Finite-size gap criteria for a 5-state chain with a matrix-product ground state

On an infinite chain with the states |0⟩, |1⟩, |2⟩, |3⟩, |4⟩, Ω has amplitudes ⋯A(s₁)A(s₂)⋯, where
A(0) = [[2,0,0], [0,−1,0], [0,0,1]]
A(1) = [[0,1,0], [0,0,1], [−1,0,0]]
A(2) = [[0,2,0], [0,0,1], [2,0,0]]
A(3) = [[1,0,0], [0,−2,0], [0,0,2]]
A(4) = [[0,0,1], [2,0,0], [0,1,0]]
In H = Σhᵢ, each h projects 2 adjacent sites on the kernel of their density matrix in Ω. Bound the bulk gap Δ.

All bounds are rounded outwards (lower ones down, upper ones up). The factor after “at least” comes from the printed bounds, and is rounded down.

The entries of A(s₁)A(s₂) give the 2-site states that occur in Ω:
(1,1): 4|00⟩ + 2|03⟩ + 2|14⟩ + 4|24⟩ + 2|30⟩ + |33⟩ − |41⟩ + 2|42⟩
(1,2): 2|01⟩ + 4|02⟩ − |10⟩ − 2|13⟩ − 2|20⟩ − 4|23⟩ + |31⟩ + 2|32⟩ + |44⟩
(1,3): 2|04⟩ + |11⟩ + |12⟩ + 2|21⟩ + 2|22⟩ + |34⟩ + |40⟩ + 2|43⟩
(2,1): −2|04⟩ − |11⟩ + 2|12⟩ − |21⟩ + 2|22⟩ − 4|34⟩ + 4|40⟩ + 2|43⟩
(2,2): |00⟩ + 2|03⟩ + |14⟩ + |24⟩ + 2|30⟩ + 4|33⟩ + 2|41⟩ + 4|42⟩
(2,3): −|01⟩ − |02⟩ + |10⟩ + 2|13⟩ + |20⟩ + 2|23⟩ − 2|31⟩ − 2|32⟩ + 2|44⟩
(3,1): −|01⟩ + 2|02⟩ − 2|10⟩ − |13⟩ + 4|20⟩ + 2|23⟩ − 2|31⟩ + 4|32⟩ + 2|44⟩
(3,2): |04⟩ − |11⟩ − 2|12⟩ + 2|21⟩ + 4|22⟩ + 2|34⟩ − |40⟩ − 2|43⟩
(3,3): |00⟩ + 2|03⟩ − |14⟩ + 2|24⟩ + 2|30⟩ + 4|33⟩ + |41⟩ + |42⟩
They span 9 of 25 dimensions. Products of length 2 span all 3×3 matrices and 3 sites have exactly 9 zero-energy states. So on any longer stretch those differ only by their end indices, and Ω is the infinite chain's only one. The range of h is the orthogonal complement, spanned by these vectors:
|03⟩ − |30⟩; |00⟩ − |24⟩ − |30⟩ + |33⟩ − |41⟩; |03⟩ + |14⟩ − |24⟩ + |30⟩ − |42⟩; |00⟩ − |03⟩ + |14⟩ − |30⟩ + |33⟩ + |41⟩ − |42⟩; 4|00⟩ + |03⟩ − 4|14⟩ − 2|24⟩ + |30⟩ − 3|33⟩ + 3|41⟩ + |42⟩
|01⟩ − |13⟩ + |20⟩ − |32⟩; |02⟩ + |10⟩ + |23⟩ + |31⟩; 2|01⟩ + |23⟩; |02⟩ − |20⟩ + |23⟩ − |31⟩ − |44⟩; 2|10⟩ + |32⟩; |01⟩ + |02⟩ + |10⟩ + |13⟩ + |20⟩ − |44⟩
|04⟩ − |11⟩ − |12⟩ − |21⟩ + |43⟩; |04⟩ + |12⟩ − 2|21⟩ + |22⟩ − |40⟩; 2|04⟩ + |11⟩ − |12⟩ − |21⟩ − |34⟩ + |40⟩ − |43⟩; |11⟩ − 2|12⟩ + |21⟩ − 2|34⟩ − |40⟩ + |43⟩; |04⟩ − 3|11⟩ + |12⟩ + |21⟩ − |22⟩

H² is H plus anticommutators, and only those of overlapping terms can be negative. Projectors obey {h₁,h₂} ≥ −c(h₁ + h₂), where c² is the largest eigenvalue x < 1 of h₁h₂. Its distinct blocks with such an x above 0:
On the 41 states connected to |000⟩ h₁ and h₂ have ranks 26 and 26; x = 0.807
On the 42 states connected to |001⟩ h₁ and h₂ have ranks 27 and 27; x = 0.851
On the 42 states connected to |004⟩ h₁ and h₂ have ranks 27 and 27; x = 0.835
So c ≤ 0.923: H² ≥ (1 − 2c)H has coefficient −0.846 and fails.

Finite-size criteria. Let εₘ be the least nonzero level of m consecutive terms. Here ε₃ ≥ 0.0719, so for weights wⱼ the translates of (Σwⱼhⱼ)² sum to at least ε₃(Σwⱼ)²H/3, by Cauchy–Schwarz. That sum counts the products of terms n apart with weight qₙ = Σwⱼwⱼ₊ₙ. Compared with q₁H², it lacks only products of commuting terms, which are ≥ 0, and h² = h bounds its excess.
Knabe's flat weights: w = (1, 1, 1), q = (3, 2, 1), so 2H² + H ≥ (3²/3)·0.0719H, which is empty unless ε₃ > 1/3.
Gosset and Mozgunov's j(m + 1 − j): w = (3, 4, 3), q = (34, 24, 9), so 24H² + 10H ≥ (10²/3)·0.0719H, which is empty unless ε₃ > 3/10.

The transfer map E(X) = ΣA(s)XA(s)ᵀ is [[5,5,1], [4,5,2], [5,1,5]] on X₁₁,X₂₂,X₃₃ and [[−4,3,2], [2,−5,1], [3,1,4]] on X₁₂,X₂₃,X₃₁ (likewise transposed). From (x − 2)²(x − 11)(x³ + 5x² − 29x − 103)² = 0 its top eigenvalue is λ = 11, with left eigenvector L = diag(34, 31, 16) and right R = diag(1, 1, 1). The next in modulus is −7.04, so the correlation length is 2.24.

One site has density matrix [[183,0,0,162,0], [0,81,67,0,0], [0,67,231,0,0], [162,0,0,222,0], [0,0,0,0,174]]/891. A single mode Σₓe^(ikx)(Oₓ − ⟨O⟩)Ω is orthogonal to Ω, so Δ is at most its energy f/S, where f and S are the Fourier sums over all x of ⟨O₀†HOₓ⟩ and of the connected Cₓ = ⟨O₀†Oₓ⟩. Cₓ and S come from unrounded values. The 9 best distinct bounds from the |s⟩⟨t| (all of these have ⟨O⟩ = 0), with k the best multiple of π/2 or π/3 for each O:
O | C₀, C₁, C₂ | f | k | S | Δ ≤
|2⟩⟨0| | 61/297, −175/9801, 281/9801 | 0.1347 − 0.0002378 cos k | π | 0.3534 | 0.382
|2⟩⟨3| | 74/297, −268/9801, 0.0244 | 0.1919 − 0.005396 cos k | π | 0.4293 | 0.460
|2⟩⟨4| | 58/297, 428/9801, 0.00210 | 0.132 + 0.0536 cos k | 0 | 0.310 | 0.599
|3⟩⟨1| | 1/11, −160/9801, 0.0148 | 0.0904 + 0.00290 cos k | π | 59/297 | 0.441
|3⟩⟨2| | 7/27, −268/9801, 0.0244 | 0.2675 + 0.01694 cos k | π | 605/1377 | 0.571
|3⟩⟨4| | 58/297, −244/9801, 80/3993 | 0.196 + 0.0220 cos k | π | 146/405 | 0.483
|4⟩⟨0| | 61/297, −196/9801, 0.0213 | 0.172 + 0.00889 cos k | π | 299/891 | 0.487
|4⟩⟨1| | 1/11, −2/891, 80/9801 | 0.08061 + 0.0009019 cos k | π | 0.1324 | 0.603
|4⟩⟨3| | 74/297, −244/9801, 80/3993 | 0.21971 + 0.0092024 cos k | π | 0.41437 | 0.509
Optimizing a plane wave of one tensor B that replaces the A's on 1, 2, 3 sites (36, 180, 900 parameters, 4 s) gives Δ ≤ 0.0437, 0.0356, 0.0349 at k = π.

The lower bounds from each length follow, but no length makes a finite-size criterion positive. A semidefinite program also looks for a γ for which H² − γH splits into positive m-term pieces and positive distant products, so Δ ≥ γ.
m | largest matrix | εₘ ≥ | unknowns in the program | γ | seconds
2 | 42 | 0.0774 | 51 | fails (≈ −0.54) | 0.04
3 | 209 | 0.0719 | 2301 | fails (≈ −0.018) | 5

So Δ ≤ 0.0349, and none of these lower bounds is positive. The level ε₃ exceeds Δ by a factor of at least 2.0.